Moment hierarchy for a compass-type model on the bond-decorated kagome lattice, K = (−1, −1, −1)

Spins 1/2 with Pauli matrices σ = (X, Y, Z) sit on the infinite kagome lattice with an extra site on every bond. Its 2D cell has nine sites (A, B1, B2, C1 to C4, D1, D2), and C2(−1,1) is C2 shifted by (−1,1) cells. Each cell's twelve bonds form three symmetry classes:
class 1, K₁ = −1: x-bonds A–C3, A–C4; y-bonds A–C1, A–C2 (making four-arm stars)
class 2, K₂ = −1: z-bonds B1–C1, B1–C2(−1,1), B2–C3, B2–C4(0,1) (making three-site paths)
class 3, K₃ = −1: x-bonds B2–D1, B2–D2; y-bonds B1–D1, B1–D2(−1,0) (making chains)
H = Σ K σᵞᵢσᵞⱼ counts each bond once. Here γ is the bond's own axis. Bound the ground-state energy per site, e.

Bounds and proved ranges are rounded outwards (lower ends down, upper ends up). Gaps and percentages come from the printed numbers.

Let k₁, k₂, k₃ be the means of ⟨σᵞσᵞ⟩ over each class. Then e = −(4/9)k₁ − (4/9)k₂ − (4/9)k₃. A symmetry that permutes the bonds' axes permutes X, Y and Z with them, by a rotation that includes time reversal if the permutation is odd. Squares give a first bound. Products are symmetrized, so that anticommuting strings cancel, and a string outside H is bounded by ±1.
Call A site 0 and C3, C4, C1, C2 sites 1 to 4, with T₁ = X₀X₁+X₀X₂+Y₀Y₃+Y₀Y₄. For V = −2.8 + T₁,
  0 ≤ V² = 7.84 − 5.6 T₁ + T₁².
On average T₁ = 4k₁ and T₁² ≤ 8, so −22.4 k₁ ≥ −15.84.
Call B1 site 0 and C1, C2(−1,1), D1, D2(−1,0) sites 1 to 4, with T₁ = Z₀Z₁+Z₀Z₂ and T₂ = Y₀Y₃+Y₀Y₄. For V = −2.8 + T₁ + T₂,
  0 ≤ V² = 7.84 − 5.6 T₁ − 5.6 T₂ + T₁² + 2T₁T₂ + T₂².
On average T₁ = 2k₂, T₂ = 2k₃, T₁² ≤ 4, T₁T₂ = 0 and T₂² ≤ 4, so −11.2 k₂ − 11.2 k₃ ≥ −15.84.
Multiplying by 0.01984 and 0.03968 and adding gives e ≥ −0.9428 + R, with the remainder R = −0.00003 k₁ − 0.00003 k₂ − 0.00003 k₃ (rounded away from zero). Since k₁ ≤ 1, k₂ ≤ 1 and k₃ ≤ 1, R ≥ −0.00009. So e ≥ −0.9429.

Any state bounds e from above. These repeat a unit along the given cell vectors, perhaps with commuting or disjoint gates on top, so that interval arithmetic can evaluate them on the infinite lattice.
optimized unit | repeated by | e ≤
nine unentangled spins | (1,0) (0,1) | −0.6666
nine spins with 12 commuting gates exp(−iθSᶻSᶻ), one a bond, in local axes | (1,0) (0,1) | −0.7813
one 14-site and one 13-site cluster | (1,2) (1,−1) | −0.7712
one 9-site cluster joined by two 4-site gates | (1,0) (0,1) | −0.7893

The matrix ⟨P†Q⟩ over any list of operators is positive semidefinite in every state. A ground state averaged over symmetries keeps its energy, so entries can be equated under translations and 4 point operations, and many vanish or coincide by spin symmetries and time reversal. Optimizing over the remaining entries, or moments, is a semidefinite program, whose dual certificate is verified in interval arithmetic. Lists are centred on A, B1, C1 and D1, with 1 included, and reach is the sum of an operator's sites' distances from the centre, in bonds. For example, with A, C3, C1, C4 as sites 0 to 3, the matrix's real part includes
P \ Q | X₀ | X₁ | X₃ | iZ₀Y₂
X₀ | 1 | k₁ | k₁ | k₁
X₁ | k₁ | 1 | ⟨X₁X₃⟩ | 0
X₃ | k₁ | ⟨X₁X₃⟩ | 1 | 0
iZ₀Y₂ | k₁ | 0 | 0 | 1

rung | operators added (how many at each centre) | moments | e ≥ | relative gap to −0.7893 | uncertified k₁, k₂, k₃ | seconds
1 | X, Y, Z to reach 1 (15+15+9+9); H's own bond strings to reach 1 (4+4+2+2) | 6 | −0.9429 | 19% | 0.71, 0.71, 0.71 | <0.1
2 | X, Y, Z to reach 8 (327+327+321+321); H's own bond strings to reach 15 (128+128+128+128) | 847 | −0.9429 | 19% | 0.71, 0.71, 0.71 | 3
3 | other Pauli strings on bonds to reach 15 (1024+1024+1024+1024) | 856 | −0.8729 | 11% | 0.65, 0.65, 0.65 | 3
4 | products of spins two steps apart to reach 6 (396+396+342+342) | 1261 | −0.8447 | 7.0% | 0.63, 0.63, 0.63 | 3
5 | three-spin products to reach 5 (270+270+351+351) | 1325 | −0.8218 | 4.1% | 0.62, 0.62, 0.62 | 5
6 | products of spins two steps apart to reach 14 (2052+2052+1854+1854); three-spin products to reach 23 (6156+6156+6615+6615) | 3629 | −0.8202 | 3.9% | 0.62, 0.62, 0.62 | 66
Three-spin products live on connected triples.

Starting from rung 5's −0.8218, each group of operators is either dropped or extended by one shell, and the extensions' gains were used to choose rung 6:
operators | e ≥ if dropped | next reach (how many) | moments | e ≥ if extended
X, Y, Z | −0.8225 | not run | – | –
H's own bond strings | −0.8263 | not run | – | –
other Pauli strings on bonds | −0.8225 | not run | – | –
products of spins two steps apart | −0.8261 | 8 (648+648+549+549) | 1413 | −0.8214
three-spin products | −0.8447 | 6 (594+594+513+513) | 1498 | −0.8213
Dropping three-spin products costs most, 0.0229 or 70% of that rung's gap. Adding other Pauli strings on bonds gained 0.07 at first, but only 0.0007 of that is lost by dropping them now.

Rung 6 raises the −0.9429 worked out above to −0.8202, with a separate certificate that isn't printed. So −0.8202 ≤ e ≤ −0.7893, which is 0.1227 to 0.1536 below the unentangled state's −0.6666. Diagonalizing 9 sites with periods (1,0) (0,1) gives an uncertified −0.8077. Minimizing and maximizing a mean under rung 5 and e ≤ −0.7893 bounds it too.
symmetry-averaged mean | rung 6, uncertified | best trial state | proved range
k₁ | 0.615 | 0.594 | 0.487 to 0.672
k₂ | 0.615 | 0.592 | 0.424 to 0.774
k₃ | 0.615 | 0.590 | 0.457 to 0.698

At other values of K₂, rung 5 and a state with commuting gates, its repeating unit and angles chosen afresh for each row, give these bounds, beside the rung's uncertified means:
K₂ | e ≥ | e ≤ | relative gap | k₁ | k₂ | k₃
−1.75 | −1.0487 | −1.0031 | 4.5% | 0.55 | 0.74 | 0.51
−1.5 | −0.9686 | −0.9238 | 4.8% | 0.58 | 0.70 | 0.55
−1.25 | −0.8928 | −0.8496 | 5.1% | 0.60 | 0.66 | 0.58
−0.75 | −0.7562 | −0.7198 | 5.1% | 0.63 | 0.56 | 0.65
−0.5 | −0.6972 | −0.6546 | 6.5% | 0.65 | 0.49 | 0.67
0 | −0.6286 | −0.6285 | 0.016% | 0.71 | 0.00 | 0.71